Heat-bath dynamics of the paths of a 4-state Markov chain

A doubly infinite sequence of the letters a, b, c, d is a stationary Markov chain, whose transition matrix is [[2,1,0,0], [2,0,1,0], [1,1,0,1], [1,1,1,0]]/3. At rate 1 each site is redrawn given all the others. Bound the generator's gap Δ in equilibrium.

All bounds are rounded outwards (lower ones down, upper ones up). The percentage width comes from the printed bounds.

Minus the generator is H = Σhᵢ, with projectors hᵢ = 1 − (conditional average over site i). In each context, with a dot for that site, the odds of a:b:c:d are
2:1:0:0 in a·a
4:0:1:0 in b·a
2:0:1:0 in b·b
2:2:0:1 in c·a
1:0:0:1 in c·b
0:1:0:1 in c·c
2:2:1:0 in d·a
1:0:1:0 in d·b
Elsewhere its value is forced.
The moves connect all fillings of 4 or more sites, so only constants are invariant.

On 2 free sites (in parentheses) between fixed ones, the slowest blocks of H are
b(aa,ca,cd)b: [[2,−2,0], [−8,13,−5], [0,−5,5]]/10, characteristic polynomial x(5x² − 10x + 3), eigenvalues 0, (5 − √10)/5, (5 + √10)/5
b(ab,cb,cd)c: [[2,−2,0], [−4,7,−3], [0,−3,3]]/6, characteristic polynomial x(3x² − 6x + 2), eigenvalues 0, (3 − √3)/3, (3 + √3)/3
d(aa,ab,ba,bc,ca,cb,cd)a: [[28,−10,−12,0,−6,0,0], [−20,35,0,0,0,−15,0], [−12,0,24,−6,−6,0,0], [0,0,−24,24,0,0,0], [−12,0,−12,0,42,−12,−6], [0,−15,0,0,−12,33,−6], [0,0,0,0,−12,−12,24]]/30, characteristic polynomial x(x − 1)(x − 2)(750x⁴ − 3000x³ + 4175x² − 2350x + 448), eigenvalues 0, 0.413, 0.702, 1, 1.30, …
d(aa,ba,bc,ca,cd)b: [[18,−12,0,−6,0], [−12,28,−10,−6,0], [0,−20,20,0,0], [−12,−12,0,39,−15], [0,0,0,−15,15]]/30, characteristic polynomial x(15x⁴ − 60x³ + 81x² − 42x + 7), eigenvalues 0, 0.327, 0.616, 1.38, 1.67
d(ab,cb,cd)c: [[1,−1,0], [−1,2,−1], [0,−1,1]]/2, eigenvalues 0, 1/2, 3/2

A short certificate, checked exactly, is M = {h₁,h₂} + ΣᵢΣ_P aᵢ(P) Pᵢ ≥ 0, where h = ΣP, with one projector P for each context:
context | a₁, a₂ | 1 − Σa
a·a | 0.484, 0.474 | 0.042
b·a | 0.42, 0.538 | 0.042
b·b | 0.497, 0.461 | 0.042
c·a | 0.56, 0.398 | 0.042
c·b | 0.001, 0.957 | 0.042
c·c | 0.28, 0.678 | 0.042
d·a | 0.766, 0.192 | 0.042
d·b | 0.748, 0.21 | 0.042
The anticommutators have total weight 1 at distance 1, as in H², and farther terms commute and have products ≥ 0. So the translates of M add up to at most H² − 0.042H, and Δ ≥ 0.042.

The transfer matrix on a, b, c, d is [[2,1,0,0], [2,0,1,0], [1,1,0,1], [1,1,1,0]]/3. From (3x + 1)²(3x − 1)(x − 1) = 0 its top eigenvalue is 1, with left vector (20, 8, 3, 1) and right (1, 1, 1, 1). So P(aa) = 5/12, P(ab) = 5/24, P(ba) = 1/6, P(bc) = 1/12, P(ca) = 1/32, P(cb) = 1/32, P(cd) = 1/32, P(da) = 1/96, P(db) = 1/96, P(dc) = 1/96.

Upper bounds. A test function Σₓe^(ikx)uₓ gives Δ ≤ f/S, its Dirichlet form over its variance, per site. Below, [w] is 1 where the string w occurs and 0 elsewhere. For u = [b] − [c] at k = π, f sums probability × rate × |change|² over one direction of each move that contributes: (d→b)a 1/96 × 2/5 × 1; (d→b)c 1/96 × 1/2 × 1; a(b→a)a 5/36 × 2/3 × 1; b(c→a)a 1/36 × 4/5 × 1; b(c→a)b 1/36 × 2/3 × 1; c(b→a)a 1/48 × 2/5 × 1; d(b→a)a 1/144 × 2/5 × 1; d(c→a)a 1/288 × 2/5 × 1; d(c→a)b 1/288 × 1/2 × 1; d(c→b)a 1/288 × 2/5 × 4. S is the Fourier sum of the covariances at all distances. The best few distinct bounds from each length of string, with k the best multiple of π/2 or π/3 for each u:
u | mean | covariance at distance 0, 1, … | k | S | f | Δ ≤
[b] | 1/4 | 3/16, −1/16, 1/48 | π | 3/8 | 989/8640 | 0.306
[c] | 3/32 | 87/1024, −9/1024, 37/3072 | π | 69/512 | 391/8640 | 136/405
[b] − [c] | 5/32 | 327/1024, −427/3072, 181/3072 | π | 405/512 | 13/80 | 0.206
[c] − [d] | 1/16 | 31/256, −35/768, 13/768 | π | 17/64 | 553/8640 | 0.241
[ab] | 5/24 | 95/576, −25/576, 5/1728 | π | 155/576 | 17/144 | 68/155
[bc] | 1/12 | 11/144, −1/144, 1/432 | π | 7/72 | 397/8640 | 397/840
Optimizing u on 2, 3, 4, 5 sites (6, 13, 29, 65 parameters, 0.07 s) gives Δ ≤ 0.1555, 0.1539, 0.15367, 0.15365 at k = π.

Lower bounds. Let εₘ be the least nonzero level of m consecutive terms with the worst fixed boundary. Terms more than 1 apart commute, so their products are ≥ 0, and ‖h‖ ≤ 1. Squaring the block and adding its translates, as Knabe did, then gives Δ ≥ (mεₘ − 1)/(m − 1). Gosset and Mozgunov's weights j(m + 1 − j) on the terms give (ε₇ − 1/12) at m = 7. More flexibly, a semidefinite program makes Σᵢⱼhᵢhⱼ/(m − |i − j|) − γΣhᵢ/m + Y⊗1 − 1⊗Y ≥ 0 on the block, where Y acts on the excited states of m − 1 terms, within each class of strings that they connect. Over all translates Y cancels and only distant products are missing, so H² ≥ γH and Δ ≥ γ.
m | largest matrix | εₘ ≥ | that boundary | Knabe | Gosset–Mozgunov | unknowns in Y | γ | seconds
2 | 7 | 0.3271 | d…b | none | none | 12 | 0.0680 | 0.08
3 | 16 | 0.2072 | d…b | none | none | 92 | 0.1437 | 0.1
4 | 36 | 0.1603 | d…c | none | none | 536 | 0.1507 | 0.4
5 | 81 | 0.1603 | d…d | none | 0.0190 | 2867 | 0.15280 | 8
6 | 182 | 0.1552 | d…c | none | 0.0498 | – | not run | 0.1
7 | 409 | 0.1552 | d…d | 0.0144 | 0.0718 | – | not run | 0.6

What mattered at m = 4. Each version of that inequality is limited by a worst block state (uncertified), whose products at distance 0, 1, … add up to about the best γ, in units of its energy. With Y = 0 it has 19, 40, 31, 10% of its energy on successive terms, whereas Y forces equal shares.
version | % of its energy in the leading contexts | products by distance | γ
Y = 0 | d·a: 18, b·b: 17, b·a: 14, c·a: 14, the rest: 37 | 1.000, −1.121, 0.002, 0.0003 | none
no products beyond distance 1 | a·a: 36, b·a: 20, c·a: 12, b·b: 12, the rest: 20 | 1.000, −0.865 | 0.134
full | a·a: 40, b·a: 20, b·b: 14, c·a: 12, the rest: 14 | 1.000, −0.855, 0.005, 0.001 | 0.1507

So 0.15280 ≤ Δ ≤ 0.15365, a width of 0.55% of the upper bound.